Weighted clusters for the spin-1/2 Heisenberg model on a three-coordinated hexagonal net, J = (−1, 1, 0.2)

Spins 1/2 sit on an infinite three-coordinated hexagonal net. Its 3D cell has twelve sites (A1 to A12), and A4(0,0,1) is A4 shifted by (0,0,1) cells. Each cell's 18 bonds form three symmetry classes:
class 1, J₁ = −1: A1–A2, A3–A4(0,0,1), A5–A6, A7–A8(0,0,1), A9–A12, A10–A11 (making dimers)
class 2, J₂ = 1: A1–A11(0,−1,−1), A2–A9(1,0,1), A3–A5, A4–A7, A6–A8, A10–A12(1,1,0) (making dimers)
class 3, J₃ = 0.2: A1–A4, A2–A3, A5–A10, A6–A11(0,0,−1), A7–A12, A8–A9 (making dimers)
H = Σ J Sᵢ·Sⱼ counts each bond once, with ħ = 1. Bound the ground-state energy per site, e.

Bounds are rounded outwards (lower ones down, upper ones up). Gaps and percentages come from the printed numbers.

Let c₁, c₂, c₃ be the means of ⟨S·S⟩ over each class. Then e = −0.5 c₁ + 0.5 c₂ + 0.1 c₃. Adding angular momenta shows −c₁ ≥ −1/4 on a bond, c₂ ≥ −3/4 on a bond and c₂ + c₃ ≥ −1 on a two-arm star (A1, A4, A11(0,−1,−1)). Multiplying by 0.5, 0.4 and 0.1 and summing gives e ≥ −0.5250.

Any state bounds e from above. These repeat a unit along the given cell vectors, perhaps with commuting or disjoint gates on top, so that interval arithmetic can evaluate them on the infinite lattice.
optimized unit | repeated by | e ≤
24 unentangled spins | (1,2,0) (1,0,0) (0,0,1) | −0.2395
twelve spins with 18 commuting gates exp(−iθSᶻSᶻ), one a bond, in local axes | (1,0,0) (0,1,0) (0,0,1) | −0.375 + 10⁻⁶
one 12-site cluster | (1,0,0) (0,1,0) (0,0,1) | −0.3998
two 12-site clusters joined by six 4-site gates | (1,0,0) (0,1,1) (0,0,2) | −0.4002

For Anderson's cluster bound, spread one cell's total couplings, −6 for c₁, 6 for c₂ and 1.2 for c₃, over the matching terms in a cluster, to make an operator W. Averaged over its symmetry copies, ⟨W⟩ = 12e in the ground state, so e ≥ λ/12 for its lowest eigenvalue λ. The weights can be tuned, and other terms added with weights that cancel over equivalent places, since neither changes that average. These are six of 48 clusters tried with tuned weights, each the best trade-off of bound and simplicity in its size range, except V, picked as a weaker contrast:
I, a class-1 bond with its four neighbours: A1, A2, A3, A4, A9(1,0,1), A11(0,−1,−1)
II, a class-1 bond with its four neighbours and two further sites: A1, A2, A3, A4, A9(1,0,1), A11(0,−1,−1), A10(0,−1,−1), A12(1,0,1)
III, a class-1 bond with its four neighbours and four further sites: A1, A2, A3, A4, A9(1,0,1), A11(0,−1,−1), A5, A7, A10(0,−1,−1), A12(1,0,1)
IV, a class-1 bond with its four neighbours and six further sites: A1, A2, A3, A4, A9(1,0,1), A11(0,−1,−1), A3(0,0,−1), A4(0,0,1), A5, A7, A10(0,−1,−1), A12(1,0,1)
V, a class-2 bond with its four neighbours and six further sites: A1, A11(0,−1,−1), A4, A6(0,−1,0), A2, A10(0,−1,−1), A3(0,0,−1), A5(0,−1,0), A3, A5(0,−1,−1), A9(1,0,1), A12(1,0,−1)
VI, a class-1 bond with its four neighbours and eight further sites: A1, A2, A3, A4, A9(1,0,1), A11(0,−1,−1), A3(0,0,−1), A4(0,0,1), A5, A7, A6(0,−1,0), A8(1,0,1), A10(0,−1,−1), A12(1,0,1)

The table has certified lower bounds on e, with the number of free weights in brackets. The gap is from a row's best bound to the best trial state's energy, relative to that energy's magnitude, 0.4002.
cluster | sites | bonds by class | equal weights | tuned weights | added pair terms | added four-site terms | gap | seconds
I | 6 | 1+2+2 | −0.4382 | none free | none free | none free | 9.5% | <0.1
II | 8 | 3+2+2 | −0.4277 | −0.4248 (1) | −0.4235 (2) | none free | 5.8% | 0.2
III | 10 | 3+4+2 | −0.4440 | −0.4223 (2) | −0.4217 (4) | none free | 5.4% | 0.2
IV | 12 | 5+4+2 | −0.4301 | −0.4221 (3) | −0.4210 (8) | not run | 5.2% | 0.5
V | 12 | 4+3+4 | −0.4570 | −0.4241 (3) | −0.4221 (8) | not run | 5.5% | 0.4
VI | 14 | 5+4+4 | −0.4374 | −0.4220 (4) | −0.4192 (12) | not run | 4.7% | 2
On VI, tuned weights close 41% of the gap from −0.4374 and added pair terms 7.5%.

Number the sites of III from 1 to 10. Each row's terms share its weight evenly.
for | terms | equal weight | mean in a ground state of that W | tuned weight
c₁ | 1–2 | −2 | 0.174 | −3.3
c₁ | 5–10, 6–9 | −4 | 0.213 | −2.7
c₂ | 1–6, 2–5 | 3 | −0.600 | 5.7
c₂ | 3–7, 4–8 | 3 | −0.738 | 0.3
c₃ | 1–4, 2–3 | 1.2 | −0.094 | 1.2
Equal weights let c₂ be −0.738 on 3–7 but −0.600 on the equivalent 1–6. Tuning gives these two terms the weights 0.15 and 2.9, and both means become −0.667 in a mixture of the tuned W's lowest states. For total Sᶻ = 0, 1, 2, 3, 4, W's lowest levels are −5.0672, −5.0672, −4.9520, −4.8248, −2.5129, and no other sector goes below the least of them. With these rounded weights, interval Cholesky factorization proves W ≥ −5.0673, so e ≥ −0.4223.

That optimum still tells apart operators that the lattice makes equivalent. Added terms equalize the set below, the best of up to four tried, using one of the two further free weights.
added terms | mean beforehand | weight
S·S on 1–5, 2–6 | −0.182 | −2.2
S·S on 1–9, 2–10 | −0.176 | 2.2
The five earlier weights are now −7, 1, 5.7, 0.3, 1.2. With this rounding, W ≥ −5.0605, so e ≥ −0.4218, a gain of 0.0005. The table's −0.4217 comes from a separate certificate, with all four free weights tuned to seven decimals.

The best lower bound is the table's entry for VI with added pair terms, whose certificate isn't printed. So −0.4192 ≤ e ≤ −0.4002, which is 0.1607 to 0.1797 below the unentangled state's −0.2395. Diagonalizing 12 sites with periods (1,0,0) (0,1,0) (0,0,1) gives an uncertified −0.4100.
uncertified mean | optimum of cluster VI | best trial state | difference × coefficient in e
c₁ | 0.1470 | 0.0865 | 0.0303
c₂ | −0.6718 | −0.7111 | −0.0197
c₃ | −0.0980 | −0.0147 | 0.0083
The last column adds up to 0.0189, which differs from cluster VI's gap of 0.0190 owing to rounding.

Retuning cluster IV, without added terms, at other values of J₃ gives these bounds, beside its uncertified means:
J₃ | e ≥ | c₁ | c₂ | c₃
−0.4 | −0.4337 | 0.16 | −0.65 | 0.14
−0.2 | −0.4214 | 0.15 | −0.67 | 0.10
0 | −0.4138 | 0.14 | −0.69 | 0.01
0.4 | −0.4404 | 0.16 | −0.63 | −0.23
0.6 | −0.4687 | 0.17 | −0.57 | −0.33
1 | −0.5499 | 0.17 | −0.46 | −0.47
Used as a trial state at another J₃, the original ground state has energy e + (0.5 c₃)(J₃ − 0.2), which can't be below that row's bound. Since e ≤ −0.4002, J₃ = 0.6 gives c₃ ≥ (−0.4687 + 0.4002)/0.2 ≥ −0.343 and J₃ = −0.2 gives c₃ ≤ (−0.4214 + 0.4002)/(−0.2) ≤ 0.106.